The ground-state spin of Ni₁₂Cu₄ as a polyhedron of 12 triangles and 8 quadrilaterals

Sites 1…5, 8, 9, 10, 12, 14, 15, 16 are Ni²⁺ (s = 1); sites 6, 7, 11, 13 are Cu²⁺ (s = 1/2). H = Σ J Sᵢ·Sⱼ over 34 bonds (model values, cm⁻¹):
J = 60 on 1–6, 3–11, 5–6, 5–7, 6–8, 7–8, 7–16, 10–11, 10–13, 11–12, 12–13, 13–14
J = 12 on the path 1–2–…–5, 1–3, 1–4, 2–8, 2–10, 4–12, 5–15, 8–9, 9–10, 9–14, 9–16, 12–15, 14–15, 14–16, 15–16
J = −10 on 6–7, 11–13
J = 4 on 5–12, 8–10
Without diagonalizing, which total spin from 0 to 14 has the least energy E(S)? M is the total Sᶻ.

Bounds are rounded outwards (lower ones down, upper ones up). Differences and the percentage come from the printed bounds.

Lieb–Mattis fails on the loop 1–2–3–1, with its 3 antiferromagnetic bonds. A best collinear state turns 2, 4, 6, 7, 9, 11, 13, 15 down and frustrates 1–3, 5–12, 8–10, 14–16, for an energy −589 + 2×32 = −525 and |M| = 2. A matrix-product state certifies E(2) ≤ −672.76. Any sector with a lower bound above that is out.

Split H − 45M into solvable pieces and their symmetry images, whose minima add up to a lower bound. S(A) sums the spins on the sites A, and a ⊗ b → c gives the sizes of two spins and of their sum. M′ is a piece's own M:
  2 S₁·S₆ − 3M′ is least at 1 ⊗ 1/2 → 1/2: 2×(−1) − 3×(1/2) = −3.5; likewise S₃·S₁₁, S₇·S₁₆ and S₁₃·S₁₄
  −10 S₆·S₇ is least at 1/2 ⊗ 1/2 → 1: 10×(−0.25) = −2.5; likewise S₁₁·S₁₃
  S₁·S(2,6) − 2M′ is least at 1 ⊗ 3/2 → 3/2: −1 − 2×(3/2) = −4 [8 images]
  9 S₅·S(6,7) − 11M′ is least at 1 ⊗ 1 → 1: 9×(−1) − 11×1 = −20; likewise S₈·S(6,7), S₁₀·S(11,13) and S₁₂·S(11,13)
  46 S₆·S(1,5,8) is least at 1/2 ⊗ 3 → 5/2: 46×(−2) = −92; likewise S₇·S(5,8,16), S₁₁·S(3,10,12) and S₁₃·S(10,12,14)
  3 S(1,2,3)² − 11M′ is least at spin 1: 3×2 − 11×1 = −5; likewise S(1,3,4)², S(9,14,16)² and S(14,15,16)²
  S(2,8,10)² − 4M′ is least at spin 1: 2 − 4×1 = −2; likewise S(4,5,12)², S(5,12,15)² and S(8,9,10)²
  5 S(1,5)·S(4,6) − 8M′ is least at 2 ⊗ 3/2 → 3/2: 5×(−3) − 8×(3/2) = −27 [8 images]
  5 S(2,9)·S(8,10) − 10M′ is least at 2 ⊗ 2 → 1: 5×(−5) − 10×1 = −35; likewise S(4,15)·S(5,12)
Bonds in several pieces get their full J: 6 + 5 + 1 = 12 on 1–2; 2×6 = 12 on 1–3; 46 + 2×5 + 2 + 2×1 = 60 on 1–6; 2×5 + 2 = 12 on 2–8; 46 + 9 + 5 = 60 on 5–6; 2×2 = 4 on 5–12 (and bonds equivalent by symmetry). The pieces' fields total 2×11 + 2×8 + 3 + 2×2 = 45 on 1, 3, 6, 7, 11, 13, 14, 16; 11 + 10 + 2×8 + 4 + 2×2 = 45 on 2, 4, 9, 15; 11 + 10 + 2×8 + 2×4 = 45 on 5, 8, 10, 12. Subtract the squares' s(s+1) terms, 96. The sum is −4×3.5 − 2×2.5 − 8×4 − 4×20 − 4×92 − 4×5 − 4×2 − 8×27 − 2×35 − 96 = −909, so at M = S, E(S) ≥ −909 + 45S. That reaches −672.76 at S ≈ 5.25, and excludes S ≥ 6.

A moment bound minimizes ⟨H⟩ requiring only ⟨O†O⟩ ≥ 0 for spin polynomials O of a given degree, and that S² acts as S(S+1) in the moments used. Optimality adds two facts about a sector's lowest state: ⟨[H, Sᵢ·Sⱼ×Sₖ]⟩ = 0, and ⟨[O, [H, O]]⟩ ≥ 0 for O = Σ c Sᵢ·Sⱼ. Certified bounds on E(S) (costs are for S = 2), with a dash where one wasn't run:
S | multiplets | degree 1 (26 moments, <0.1 s) ≥ | degree 2 (1008, 3 s) ≥ | + optimality (1008, 3 s) ≥ | trial ≤
0 | 57,346 | −1176.72 | −656.88 | – | –
1 | 155,469 | −1205.31 | −668.98 | −667.75 | −662.64
2 | 211,391 | −1212.14 | −675.87 | −674.87 | −672.76
3 | 217,504 | −1188.54 | −654.42 | −653.21 | −649.75
4 | 184,536 | −1156.97 | −624.74 | – | –
5 | 133,001 | −1117.32 | −587.45 | – | –
The spins not listed are already excluded.

Degree 1 removes none; degree 2 removes S = 0, 1, 3, 4 and 5. E(2) is enclosed to 2.11 cm⁻¹ (0.31% of 672.76). So the ground state has S = 2, as the collinear state suggests. The lowest level of another spin lies between −667.75 + 672.76 = 5.01 and −662.64 + 674.87 = 12.23 cm⁻¹ higher.

Uncertified mean ⟨Sᶻᵢ⟩ at M = S = 2 in the last relaxation (trial state in brackets): 0.72 (0.73) on {1,3,14,16}, −0.64 (−0.65) on {2,4,9,15}, 0.70 (0.70) on {5,8,10,12}, −0.28 (−0.28) on {6,7,11,13}.